Is there a complete gap above band 1 of a hexagonal lattice with plane group p3?

An atom in the infinite continuum has H = −∇² + V with

V = −1.5 [sin x − sin y − sin(x − y)] + 0.5 [sin(3x − y) − sin(2x − 3y) − sin(x + 2y)].

The coordinates are the phases bᵢ·r of the cell's reciprocal basis, so ∇² = ∂x² + ∂x∂y + ∂y², with energies in units of ħ²b₁²/2m. Reciprocal vectors G = (h, j) have integer entries, and |G|² = h² + hj + j². Bound Δ = min E₂(k) − max E₁(k), over the whole Brillouin zone of the primitive cell.

Bounds are rounded outwards (lower ones down, upper ones up), and squared distances are rounded up. Percentages and bounds on Δ come from the printed numbers, unless marked “before rounding” or “by slope”.

Term by term V ≥ −(1.5×3 + 0.5×3) = −6, and subdividing the cell proves V ≥ v = −3.52. Treated as separate oscillators (uncertified), the wells give no gap above band 1, to the digits shown.

well at (in units of π) | per primitive cell | V | curvatures κ | quanta √(2κ) | lowest level
(0.33, 1.29) | 3 | −3.52 | 3.61, 4.81 | 2.69, 3.10 | −0.63
(0.44, 0.01) | 3 | −1.10 | 1.91, 6.03 | 1.95, 3.47 | 1.61
(4/3, 2/3) | 1 | 2.60 | 2.60, 2.60 | 2.28, 2.28 | 4.88

Symmetry and time reversal leave 1/6 of the zone, a triangle with corners Γ = (0, 0), K′ = (2/3, −1/3) and K = (1/3, 1/3), where |k|² ≤ 1/3. Plane waves up to a cutoff give upper bounds. On the rest H(k) ≥ d(G) = (|G| − |k|max)² − 3.52. If every d exceeds −0.5, subtracting Σ V|G⟩⟨G|V/(d + 0.5) over them (Schur) gives a lower matrix, whose levels below −0.5 are lower bounds at every k. Where a coarse search puts the edges, the two matrices give:

G² up to | waves | least d | E₁ at K′ | E₂ at M = (1/2, 0)
3 | 13 | (√4 − 0.577)² − 3.52 ≈ −1.5 | ≤ −1.81, no lower bound | ≤ −0.20, no lower bound
4 | 19 | (√7 − 0.577)² − 3.52 ≈ 0.8 | [−2.08, −1.92] | [−1.15, −0.49]
13 | 55 | (√16 − 0.577)² − 3.52 ≈ 8.2 | [−1.9489, −1.9464] | [−0.6224, −0.6182]
27 | 97 | (√28 − 0.577)² − 3.52 ≈ 18.7 | [−1.94802, −1.94799] | [−0.62110, −0.62098]

With 97 waves, the symmetry points and corners show that Δ ≤ −0.62 + 1.95 = 1.33:

k | levels for V = 0 | E₁ | E₂
Γ | 0, 1 (×6) | [−1.96, −1.95] | [−0.58, −0.57]
M = (1/2, 0) | 1/4 (×2) | [−1.95, −1.94] | [−0.63, −0.62]
K′ | 1/3 (×3) | [−1.95, −1.94] | [−0.62, −0.61]

In between, use that H(k) − |k|² is affine in k. Cut the domain into six cells and freeze the lowest state of each centre. Its energy is at least E₁ and convex in k, so the corners prove E₁ ≤ −1.91:

corners | top Ritz value there
Γ, (1/3, −1/6), (1/6, 1/6) | −1.92, −1.92, −1.92
(1/6, 1/6), (1/3, −1/6), (1/3, 1/12) | −1.93, −1.91, −1.93
(1/6, 1/6), (1/3, 1/12), K | −1.93, −1.93, −1.91
(1/3, −1/6), (1/2, 0), (1/3, 1/12) | −1.91, −1.93, −1.93
(1/3, −1/6), K′, (1/2, 0) | −1.92, −1.91, −1.92
(1/3, 1/12), (1/2, 0), K | −1.93, −1.93, −1.91

For E₂, cut the domain afresh, and in each cell add to the lower matrix a large multiple of the projector on the centre's lowest state. That has rank one, so the least eigenvalue μ is still at most E₂. For any point c, μ − |k − c|² is concave in k, so its least value at the corners bounds the whole cell. With rounded entries this gives E₂ ≥ −0.67:

corners | μ there | c | squared distance to c | least difference
Γ, (1/3, −1/6), (1/6, 1/6) | −0.61, −0.63, −0.63 | (0.21, 0) | 0.05, 0.03, 0.03 | −0.66
(1/6, 1/6), (1/3, −1/6), (1/3, 1/12) | −0.61, −0.62, −0.63 | (0.33, −0.02) | 0.04, 0.03, 0.02 | −0.65
(1/6, 1/6), (1/3, 1/12), K | −0.62, −0.62, −0.65 | (0.28, 0.28) | 0.04, 0.04, 0.01 | −0.66
(1/3, −1/6), (1/2, 0), (1/3, 1/12) | −0.63, −0.64, −0.62 | (0.43, −0.07) | 0.03, 0.02, 0.02 | −0.66
(1/3, −1/6), K′, (1/2, 0) | −0.63, −0.64, −0.64 | (0.52, −0.17) | 0.04, 0.03, 0.03 | −0.67
(1/3, 1/12), (1/2, 0), K | −0.63, −0.63, −0.65 | (0.4, 0.21) | 0.03, 0.04, 0.02 | −0.67

Conversely, E₁ ≥ −1.94802 at K and E₂ ≤ −0.62098 at M = (1/2, 0), so Δ ≤ 1.32704. The slack is the distance to that, as a share of its size. Now bisect the worst cell repeatedly, each half keeping its parent's bound if that is better. Here the corner values and distances aren't rounded. For comparison, the last column uses only that √(E + 3.52) has slope at most 1 in k, with at least as many cells.

cells | max E₁ ≤ | min E₂ ≥ | Δ ≥ | slack | time | Δ ≥, by slope
1 + 1 | −1.83 | −0.82 | 1.01 | 24% | 23 ms | −0.64
6 + 6 | −1.917 | −0.663 | 1.254 | 5.5% | 0.1 s | 0.30
24 + 24 | −1.940 | −0.630 | 1.310 | 1.3% | 0.6 s | 0.81
100 + 100 | −1.9463 | −0.6218 | 1.3245 | 0.19% | 2.4 s | 1.07
400 + 400 | −1.94780 | −0.62110 | 1.32670 | 0.026% | 9.4 s | 1.19

So 1.32670 ≤ Δ ≤ 1.32704, and the gap is complete. Before rounding, the cutoff's uncertainty in the two levels behind the upper bound makes up 39% of this interval. The cells that could still hold the edges are too spread out to locate them.

The same proof at other depths gives:

V scaled by | max E₁ | min E₂ | Δ
0.25 | [−0.11, −0.10] | [0.28, 0.29] | [0.38, 0.40]
0.5 | [−0.67, −0.66] | [0.13, 0.15] | [0.79, 0.82]
0.75 | [−1.30, −1.28] | [−0.17, −0.16] | [1.11, 1.14]
1 | [−1.94802, −1.94780] | [−0.62110, −0.62098] | [1.32670, 1.32704]